Two qubits with antisymmetric exchange, and one mode with transverse coupling

With Pauli matrices X, Y, Z and an untruncated oscillator a, in units of a's quantum,
H = 1.5(Z₁ + Z₂) − 0.5(X₁Z₂ − Z₁X₂) + a†a + 0.6(X₁ + X₂)(a + a†).
Bound the ground energy E from below, by sums of squares and by constraints on the ground state's moments.

Bounds are rounded outwards (lower ones down, upper ones up). Gaps and percentages come from the printed numbers, unless stated otherwise.

H is real. A Ritz state with up to 10 quanta gives E ≤ −3.38643147, which is S ≈ 0.224 below the uncoupled level at −3.162. Dropping the square A†A with A = 0.6(X₁ + X₂) + a leaves −0.72 + 1.5(Z₁ + Z₂) − 0.72X₁X₂ − 0.5(X₁Z₂ − Z₁X₂), so E ≥ −3.9633, a gap of 2.6 S.

Any other squares A†A may be dropped too, if what remains acts on the qubits alone. Letting A combine a, a† and qubit operators of the same symmetry gives −3.4009, closing 97% of that gap. Further terms in A, the best pair first, with the runners-up in brackets:
X₁X₂a and X₁X₂a†: −3.38718, 99.9% closed (in their place, the pair with Z₁Z₂a would reach about −3.38926 and that with Z₁a −3.38986).

Pruned and rounded, such a certificate is H = R + Σ Qᵢⱼvᵢ†vⱼ, with Q positive semidefinite and given by its lower triangle:
v = (X₁, iY₁, X₂, iY₂, X₁Z₂, Z₁X₂, a, a†, X₁X₂a),
Q = [0.502; −0.374, 0.356; 0.501, −0.374, 0.502; −0.374, 0.355, −0.374, 0.356; 0.097, −0.043, 0.097, −0.043, 0.043; 0.097, −0.043, 0.097, −0.043, 0.042, 0.043; 0.179, −0.113, 0.179, −0.113, −0.019, −0.019, 0.411; 0.237, −0.23, 0.237, −0.23, 0.038, 0.038, 0, 0.165; 0.184, 0.019, 0.184, 0.019, 0.117, 0.117, 0, 0, 0.424].
Expanding reproduces H's terms with oscillators, here up to adjoints:
X₁a: 0.179 + 0.237 + 0.184 = 0.6
X₂a: 0.184 + 0.179 + 0.237 = 0.6
a†a: 0.411 + 0.165 + 0.424 = 1
iY₁a: 0.113 − 0.23 + 0.117 = 0
iY₂a: 0.113 − 0.23 + 0.117 = 0
X₁Z₂a: −0.019 − 0.019 + 0.038 = 0
Z₁X₂a: −0.019 − 0.019 + 0.038 = 0
What remains is R = −1.967 + 0.558(Z₁ + Z₂) − 0.83X₁X₂ − 0.5(X₁Z₂ − Z₁X₂) − 0.794Y₁Y₂ − 0.172Z₁Z₂, whose lowest eigenvalue gives E ≥ −3.425. This short version closes 93% of the first gap.

Allowing every A that is linear in the oscillator is the same as minimizing ⟨H⟩ over moments of degree 2 with all ⟨A†A⟩ ≥ 0, and gives −3.386522. An eigenstate also has ⟨[H, O]⟩ = 0, which that optimum violates. Of the most violated cases, these four gain most, with shares from unrounded bounds:
[H, X₂a] = −0.6 − 0.6X₁X₂ − X₂a + 3iY₂a − iX₁Y₂a has the mean 6.6e-4. Imposed alone, it closes under 1% of what is left.
[H, X₁a] = −0.6 − 0.6X₁X₂ − X₁a + 3iY₁a + iY₁X₂a has the mean 6.6e-4. Imposed alone, it closes under 1% of what is left.
[H, iZ₁Y₂a] = 0.6(Y₁Y₂ − Z₁Z₂) − Z₂a + 3Z₁X₂a − iZ₁Y₂a + 1.2(Y₁Y₂a² + Y₁Y₂a†a − Z₁Z₂a² − Z₁Z₂a†a) has the mean 6.7e-4. Imposed alone, it closes under 1% of what is left.
[H, iY₁Z₂a] = 0.6(Y₁Y₂ − Z₁Z₂) + Z₁a + 3X₁Z₂a − iY₁Z₂a + 1.2(Y₁Y₂a² + Y₁Y₂a†a − Z₁Z₂a² − Z₁Z₂a†a) has the mean 6.7e-4. Imposed alone, it closes under 1% of what is left.
A ground state has ⟨O†[H, O]⟩ ≥ 0 as well, since O cannot lower its energy. One case limits the fourth moment:
O = a²: ⟨1.2(X₁a†²a + X₂a†²a) + 2a†²a²⟩ ≤ 0.

In the table O runs over the products whose commutator fits the degree, and ⟨Oᵢ†[H, Oⱼ]⟩ is a positive matrix.
constraints | moments | lower bound | gap/S | time
degree 2: squares | 51 | −3.386522 | 4.0e-4 | 10 ms
and [H, O] | 51 | −3.386474 | 1.9e-4 | 10 ms
and O†[H, O] | 51 | −3.386474 | 1.9e-4 | 40 ms
degree 4: squares alone | 125 | −3.386522 | 4.0e-4 | 50 ms
and O†[H, O] for O = a² | 125 | −3.386447 | 6.9e-5 | 30 ms
and [H, O] | 125 | −3.3864374 | 2.6e-5 | 50 ms
and O†[H, O] | 125 | −3.38643150* | 1.3e-7 | 0.2 s
*Proved, but the solver was too inaccurate to tell whether these constraints give more.
Squares of degree 4 alone gain nothing, as their quartic terms cannot cancel. The solver's residuals are bounded with the ground state's ‖aᵏψ‖ ≤ 1.2ᵏ, which follows from taking those powers for O. Maximizing ⟨H⟩ under the last row's constraints gives E ≤ −3.3864314 with no trial state.

With ⟨H⟩ held below the Ritz bound, the sixth row encloses these moments of the equal mixture of ground states:
moment | first row's optimum (uncertified) | proved
⟨Z₁⟩ | −0.879 | [−0.8792, −0.8791]
⟨Z₂⟩ | −0.879 | [−0.8792, −0.8791]
⟨X₁Z₂⟩ | 0.293 | [0.2930, 0.2931]
⟨Z₁X₂⟩ | −0.293 | [−0.2931, −0.2930]
⟨X₁a⟩ | −0.251 | [−0.2507, −0.2505]
⟨X₂a⟩ | −0.251 | [−0.2507, −0.2505]
⟨a²⟩ | 0.301 | [0.3006, 0.3008]
⟨a†a⟩ | 0.146 | [0.1454, 0.1456]